Frustrating spins 1/2 on a 10-site fragment of the face-centred cubic lattice

All 10 sites have spin s = 1/2. H = Σ J Sᵢ·Sⱼ over 17 bonds:
J = 1 on 1–3, 2–3, 3–4, 3–5, 3–6, 5–8, 6–8, 7–8, 8–9, 8–10
J = x on 1–4, 4–5, 4–6, 5–6, 5–7, 6–7, 7–10
As x rises from 0, bound the first point x* at which the ground state's total spin changes.

Bounds are rounded outwards (lower ones down, upper ones up), and the intercepts and slopes of the states' lines are rounded up. Percentages come from the printed bounds.

Write H = A + xB. For x ≤ 0, Lieb–Mattis applies to the sublattices {1,2,4,5,6,7,9,10} and {3,8}, of spins 8×1/2 = 4 and 2×1/2 = 1, so S = 3. Let E be the lowest energy with S = 3, and F that of the other 5 sectors. Certified diagonalization (<0.1 s) gives, at x = 0:
S | multiplets | energy ≥ | slope ⟨B⟩ ≤
0 | 42 | −2.699 | 0.479
1 | 90 | −3.012 | 0.985
2 | 75 | −3.251 | 1.351
3 | 35 | −3.466 | 1.704
4 | 9 | −0.725 | 1.696
5 | 1 | 2.499 | 1.751

Split B into solvable pieces, with S(…) summing spins:
  0.5 S₄·S(1,5) ≥ −0.5×(1/2)×(1 + 1) = −0.5; likewise S₄·S(1,6), S₇·S(5,10) and S₇·S(6,10)
  0.25 S(4,5,6)² ≥ 0.25×(1/2)×(3/2) = 0.1875; likewise S(5,6,7)²
Pairs in several pieces get their full J: 2×0.5 = 1 on 1–4, 4–5, 5–6 (and pairs equivalent by symmetry). Subtract the squares' s(s+1) terms, 1.5×0.75 = 1.125. So B ≥ −4×0.5 + 2×0.1875 − 1.125 = −2.75. By Weyl, F ≥ −3.251 − 2.75x while E's state at x = 0 gives E ≤ −3.465 + 1.704x, so x* ≥ 0.214/4.454 ≥ 0.0480.

E and F are concave, so they lie above their chords and below their states' lines ⟨A⟩ + x⟨B⟩. The spin holds while one of E's lines is under F's chords, and has changed once one of F's lines is under E's chords. A coarse scan first finds the spin changed at x = 0.5, so start there.
x = 0.5: E ≥ −2.621 with line −3.453 + 1.666x, and F ≥ −3.487 (S = 1) with line −2.445 − 2.082x.
  −3.465 + 1.704x minus F's chord is −0.214 at 0 and 0.874 at 0.5, so x* ≥ 0.5×0.214/1.088 ≥ 0.098.
  −2.445 − 2.082x minus E's chord is 1.021 at 0 and −0.865 at 0.5, so x* ≤ 0.5×1.021/1.886 ≤ 0.28.
x = 0.2: E ≥ −3.126 with line −3.463 + 1.694x, and F ≥ −3.047 (S = 2) with line −3.147 + 0.502x.
  [0, 0.2] is safe: at worst, at 0.2, −3.124 < −3.047.
  −3.463 + 1.694x minus F's chord is −0.0772 at 0.2 and 0.871 at 0.5, so x* ≥ 0.2 + 0.3×0.0772/0.9482 ≥ 0.224.
  −3.147 + 0.502x minus E's chord is 0.0794 at 0.2 and −0.275 at 0.5, so x* ≤ 0.2 + 0.3×0.0794/0.3544 ≤ 0.268.
x = 0.3: E ≥ −2.957 with line −3.462 + 1.687x, and F ≥ −3.084 (S = 1) with line −2.517 − 1.884x.
  −3.462 + 1.687x minus F's chord is −0.0776 at 0.2 and 0.1281 at 0.3, so x* ≥ 0.2 + 0.1×0.0776/0.2057 ≥ 0.237.
  −2.517 − 1.884x minus E's chord is 0.2322 at 0.2 and −0.1252 at 0.3, so x* ≤ 0.2 + 0.1×0.2322/0.3574 ≤ 0.265.
x = 0.25: E ≥ −3.0407 with line −3.4632 + 1.6903x, and F ≥ −3.0276 (S = 2) with line −3.0975 + 0.2801x.
  [0.2, 0.25] is safe: at worst, at 0.25, −3.040 < −3.028.
  −3.4632 + 1.6903x minus F's chord is −0.013025 at 0.25 and 0.12789 at 0.3, so x* ≥ 0.25 + 0.05×0.013025/0.140915 ≥ 0.2546.
  −3.0975 + 0.2801x minus E's chord is 0.013225 at 0.25 and −0.05647 at 0.3, so x* ≤ 0.25 + 0.05×0.013225/0.069695 ≤ 0.2595.
x = 0.262: E ≥ −3.0205 with line −3.463 + 1.6894x, and F ≥ −3.0245 (S = 2) with line −3.0877 + 0.2419x.
  −3.463 + 1.6894x minus F's chord is −0.01305 at 0.25 and 0.0041228 at 0.262, so x* ≥ 0.25 + 0.012×0.01305/0.0171728 ≥ 0.2591.
  −3.0877 + 0.2419x minus E's chord is 0.013475 at 0.25 and −0.0038222 at 0.262, so x* ≤ 0.25 + 0.012×0.013475/0.0172972 ≤ 0.2594.

So 0.2591 ≤ x* ≤ 0.2594. The width is 0.12% of the lower end, and Weyl's bound reached 19% of that end. To first order in x, S = 2 would cross at (−3.251 + 3.466)/(1.704 − 1.351) ≈ 0.609. Classical spins start to cant near 0.250. Further diagonalization finds a ground state with S = 2 at x = 0.26; S = 1 at x = 0.5, 1, 1.5, 2, 3, 5 and 10.